Ground state of 9 particles with the Yukawa repulsion exp(−r)/r on a cone

9 identical classical particles lie on the cone z = ρ, ρ ≤ 1 (ρ is the distance from the z axis). Each of the 36 pairs adds v = exp(−r)/r, with r the straight-line distance. Enclose the lowest energy E₀ over all configurations.

Bounds, including the cost of any other n, are rounded outwards (lower ones down, upper ones up). Gaps come from the printed bounds.

The tangent in r² at r = 1.5 gives v ≥ 0.33469 − 0.082641r² (rounded outwards). All points lie in a ball of squared radius 1, so Σ_pairs r² ≤ 81, and E₀ ≥ 5.35. A regular 9-gon at ρ = 1 has the distances 0.684, 1.286, 1.732, 1.97. Unrounded, they give v = 0.738, 0.215, 0.102, 0.0708, so E₀ ≤ 10.14.

The best of 600 numerical descents (point group C8v), with its particles grouped by place on the meridian, and with distances and energies from the unrounded positions:
particles | ρ | z | azimuths φ (°) | nearest r | Σv within
1 | 0 | 0 | – | 1.414 | 0
8 | 1 | 1 | 0 45 90 135 180 225 270 315 | 0.765 | 7.19036
Pairs between rows add 1.37528. The total, verified and rounded up, gives E₀ ≤ 8.56564.

Let K(x, x′) = Σ_m K_m(s, s′) cos m(φ − φ′), s being the place on the meridian. If each K_m is a positive semidefinite form in a few functions of s, then Σ_ij K, with i = j included, is a sum of squares. Subtracting it and sharing the one-body terms among the pairs gives E₀ ≥ 36 min [v − 2K(x, x′) + W(x) + W(x′)] with W = −K(x, x)/8. With functions adapted to the trial configuration above, a semidefinite program picks K at sampled positions, and the minimum is then bounded rigorously on small cells that cover all positions. Its dual, the relaxed optimum, is a pair distribution that no configuration need have. The table gives its (uncertified) particle count and mean z in zones cut midway between the rows above. Gaps are relative to 9a|v′(a)| = 9.66, with a = 0.765 the median nearest distance.
functions for m = 0, 1, … | relaxed optimum | lower bound | gap | seconds
3 1 1 | 1 at ≈0, 8 at 1 | 6.95 | 17% | 4.1
4 2 1 1 | 1 at ≈0, 8 at 1 | 7.833 | 7.6% | 5.3
5 3 2 2 1 1 1 | 1 at ≈0, 8 at 1 | 8.56462 | 0.011% | 6.0

A harmonic costs nothing on a thin ring where its own sum vanishes. On the trial's largest row, the unrounded angles give Σ_ij cos m(φ − φ′) = 0 for m = 1 to 6. Most of the best kernel's gap of 0.00102 is lost in passing from sampled positions to whole cells.

The number n of particles with z < 0.5 is 1 in the trial and 1 in the best kernel's relaxed optimum. Once n is fixed, pairs with two, one or no particles there can have separate minima. For n = 1 a new kernel gives 8 × 0.19505544 + 28 × 0.25017036 ≥ 8.56521. One more kernel is made for n = 0 and one for n = 2 to 9 together (16 s in all), and each n takes the best bound from any kernel, the earlier ones included:
n | E, at least
0 | 9.54369
1 | 8.56521
2 | 8.86009
3 | 9.33384
4 to 9 | 9.86864
Every ground state thus has n = 1, and any other n costs at least 0.29 more. In all, 8.56521 ≤ E₀ ≤ 8.56564, a gap of 0.0045% against the tangent's 33%.